Closed-form bounds for a C₁₄H₁₄ hydrocarbon with one hexagon in the Hubbard model

The molecule is C₁₄H₁₄, with the SMILES C=CC=CC=CC=C1C=CC(=C)C=C1. Its 14 carbons, numbered in that order, have one π orbital each, and the 14 bonds are 1–2–…–12, 13–14, 8–14 and 11–13. The Hamiltonian is H = −t Σ hᵢⱼ + U Σ nᵢ↑nᵢ↓, where hᵢⱼ = Σσ (c†ᵢσ cⱼσ + h.c.) hops along a bond. Here t = 1 and U = 2.4, so energies are in units of t.

We bracket E₀, the lowest energy of this finite lattice model with 14 π electrons, from the bond graph and its spectrum. Working figures are rounded, while bounds come from interval arithmetic.

Bounds are rounded outwards (lower ones down, upper ones up), and working figures to the nearest. Gaps and percentages come from the printed bounds, and a percentage after “at least” is rounded down.

The graph is bipartite, with the seven atoms 1, 3, 5, 7, 9, 11 and 14 on one sublattice and seven on the other, so by Lieb's theorem the ground state has spin 0. Its adjacency matrix A has no zero eigenvalues, and the eigenvalues are ±x, where y = x² solves y⁷ − 14y⁶ + 75y⁵ − 195y⁴ + 257y³ − 162y² + 39y − 1 = 0. So x = 2.2080, 1.8597, 1.6004, 1.2513, 1, 0.7145 and 0.1702. Dropping the repulsion gives E₀ ≥ −2Σx ≥ −17.609.

Langer and Mattis's bound splits H − 8.4 by spin, into two copies of Tσ + 0.6Σsᵢ(nᵢσ − ½), where Tσ is one spin's hopping and sᵢ = 2nᵢ,−σ − 1 = ±1 is conserved. With s the diagonal matrix of those signs, each is at least −½tr√(A² + 0.36 − 0.6(As + sA)). Changing sign on one sublattice reverses only the last term, so by concavity it can be dropped:
E₀ ≥ 8.4 − tr√(A² + 0.36) ≈ 8.4 − 2(2.2881 + 1.9541 + 1.7092 + 1.3877 + 1.1662 + 0.9330 + 0.6237) = −11.7240, and the certified bound is E₀ ≥ −11.724.

Counting closed walks avoids the eigenvalues. From tr A² = 28, Jensen's inequality gives E₀ ≥ 8.4 − 14√(2 + 0.36) ≥ −13.108. The graph has 14 bonds, 16 two-bond paths, 17 three-bond paths, two three-armed stars and one 6-cycle, so tr A⁴ = 2×14 + 4×16 = 92 and tr A⁶ = 2×14 + 12×16 + 6×17 + 12×2 + 12×1 = 358. The Gauss rule with these moments of y = x² has nodes at the roots of 42y² − 203y + 130, 0.75985 and 4.07348, with weights 8.76040 and 5.23960. It can only overestimate √(y + 0.36), whose fourth derivative is negative, so E₀ ≥ −11.903, which recovers 87% of the 1.384 that Jensen lost.

For upper bounds, let the two spins fill the negative levels of −A with opposite staggered potentials ±Δ. At Δ = 0.6, with ω = √(x² + Δ²), each eigenvalue ±x contributes −x²/ω to the hopping energy and Δ/ω to the total staggered moment.

x | eigenvalues | ω | x²/ω | Δ/ω
2.2080 | 2 | 2.2881 | 2.1307 | 0.2622
1.8597 | 2 | 1.9541 | 1.7699 | 0.3070
1.6004 | 2 | 1.7092 | 1.4985 | 0.3510
1.2513 | 2 | 1.3877 | 1.1283 | 0.4324
1.0000 | 2 | 1.1662 | 0.8575 | 0.5145
0.7145 | 2 | 0.9330 | 0.5472 | 0.6431
0.1702 | 2 | 0.6237 | 0.0464 | 0.9620

The hopping energy is −15.9570, and the moment per atom is m = 0.49603. Each atom's double occupancy is (1 − mᵢ²)/4, and uneven moments only lower the total, so this spin-density wave's repulsion is at most 8.4(1 − m²) ≈ 6.3332, and E₀ ≤ −9.623. A self-consistent unrestricted determinant reaches −9.704, with |n↑ − n↓| = 0.76 (12), 0.67 (1), 0.51 (7), 0.50 (3), 0.49 (5), 0.47 (4), 0.45 (2, 6), 0.42 (10, 13), 0.40 (9, 14) and 0.32 (8, 11) on the atoms in brackets.

The free determinant Φ can also be mixed with Σ(nᵢ↑ − ½)(nᵢ↓ − ½)Φ. Φ's bond orders pᵢⱼ = (sign A)ᵢⱼ are 0.848 (1–2), 0.510 (2–3), 0.725 (3–4), 0.572 (4–5), 0.682 (5–6), 0.616 (6–7), 0.603 (7–8), 0.503 (8–9), 0.787 (9–10), 0.472 (10–11) and 0.726 (11–12) up to symmetry. Before rounding, they have Σp⁴ = 2.8100 over all pairs and Σp³ = 3.9005 over bonds. By Wick's theorem the new state has norm² v = (14 + 2×2.8100)/16 = 1.2263, and lies (17.6082 + 2×3.9005)/(4v) = 5.1801 above Φ. This two-state mixture has about −9.2082 + 2.59005 − √(2.59005² + 5.76v), and gives E₀ ≤ −10.329.

With the two-state mixture, −11.724 ≤ E₀ ≤ −10.329, a gap of 14% of that state's binding energy from separate atoms. A matrix-product state of bond dimension 200 reaches −10.839, so at least 36% of that gap is on the upper side. Redoing the closed-form constructions at other U, with Δ retuned (to 0, the free determinant, for U ≤ 1), gives:

U | E₀ ≥ | ≤ spin-density wave | ≤ two-state mixture | gap to the best of these
0.5 | −16.015 | −15.858 | −15.916 | 0.62%
1 | −14.670 | −14.108 | −14.334 | 2.3%
2 | −12.465 | −10.761 | −11.425 | 9.1%
4 | −9.364 | −6.488 | −6.149 | 44%
8 | −5.996 | −3.431 | 3.753 | 75%
16 | −3.340 | −1.741 | 23.076 | 92%